The best order of 6 unequal ions on a ring

6 classical particles move on a circle of radius 1: 2 of kind A (charge q = 2), 3 of kind B (charge q = 6) and 1 of kind C (charge q = 9). A pair at chord distance r adds qq′/r. Find the order in the ground state, and enclose its energy E₀.

Bounds, including the cost of other orders, are rounded outwards (lower ones down, upper ones up), and the closest rival's energy down and its slack up. Percentages come from the printed bounds.

Clusters first. Each pair is best off diametrically opposite, which gives AA 1 × 2, AB 6 × 6, AC 2 × 9, BB 3 × 18, BC 3 × 27. So E₀ ≥ 191. The sum of a triple's three such pair energies has the minimum (certified as below) AAB 15.816 (×3), AAC 22.265 (×1), ABB 33.750 (×6), ABC 46.755 (×6), BBB 62.354 (×1), BBC 82.851 (×3). Each pair lies in 4 triples, and dividing the total by 4 gives E₀ ≥ 215.91. The 15 clusters of 4, divided by 6, give 235.88. The 6 clusters of 5, divided by 4, give 252.79.

In a fixed cyclic order a pair's angle θ stays between 0 and 2π, and with r = 2 sin(θ/2) its energy has a second derivative of at least (1/8)qq′. Under shifts δ with Σqδ = 0, the pairs' Taylor terms ½ × (1/8)qq′(δ − δ′)² add up to (31/16)Σqδ², as Σq = 31. So trial angles with net torques G (per radian) bound their whole order by E ≥ E_trial − Σ (4/31)G²/q. Take ABBBAC at 0, 51, 120, 190, 241, 300 degrees. For each later particle, a row gives the distance, the pair energy and the torque on that particle, each calculated from the angles.
A₁ | 0.861, 13.937, 14.61 | 1.732, 6.928, 2 | 1.992, 6.023, −0.263 | 1.723, 2.321, −0.684 | 1, 18, −15.588
B₂ | 1.133, 31.779, 23.12 | 1.873, 19.217, 3.592 | 1.992, 6.023, −0.263 | 1.648, 32.762, −11.258
B₃ | 1.147, 31.382, 22.409 | 1.741, 6.894, 1.95 | 2, 27, 0
B₄ | 0.861, 13.937, 14.61 | 1.638, 32.961, 11.54
A₅ | 0.985, 18.277, 16.152
particle | G | slack
A₁ | −0.075 | 0.00036
B₂ | −0.581 | 0.0073
B₃ | 0.761 | 0.012
B₄ | −0.412 | 0.0037
A₅ | −0.539 | 0.019
C₆ | 0.846 | 0.010
The rows' pair energies sum to 47.209 + 89.781 + 65.276 + 46.898 + 18.277. The minimum for ABBBAC is therefore in [267.388, 267.441].

trial for ABBBAC | lower | upper | gap/E₀
equal spacing | 254 | 271 | 6.4%
equilibrium rounded to 5° | 267.32 | 267.45 | 0.049%
equilibrium rounded to 1° | 267.388 | 267.441 | 0.020%
equilibrium rounded to 0.1° | 267.43311 | 267.43325 | 5.2×10⁻⁵%
Measured from the final upper bound, the cluster bounds leave 29%, 19%, 12% and 5.5%.

The closest rival, ABBABC, taken at 0, 51, 120, 170, 220, 300, has the torques 0.053, −0.173, 0.038, −0.177, −0.24, 0.498, so it can't go below its energy less its slack, 267.672 − 0.008 = 267.664. Certifying all 6 orders (up to rotation and reflection) at their equilibria, in interval arithmetic, took under 0.01 s.
rank | order | spacings, each to the nearest degree | E, at least
1 | ABBBAC | 51, 69, 69, 51, 60, 60 | 267.43322
2 | ABBABC | 51, 69, 50, 50, 80, 60 | 267.670
3 | ABABBC | 50, 50, 50, 70, 81, 60 | 267.720
4 | ABABCB | 49, 49, 50, 81, 81, 50 | 267.954
5 | AABBBC | 33, 49, 69, 70, 81, 58 | 268.027
6 | AABBCB | 32, 48, 69, 81, 80, 49 | 268.391
The first equilibrium's energy is at most 267.43323. So 267.43322 ≤ E₀ ≤ 267.43323, and the ground state is ABBBAC. Any inequivalent order costs at least 0.23 more, about 0.086% of E₀.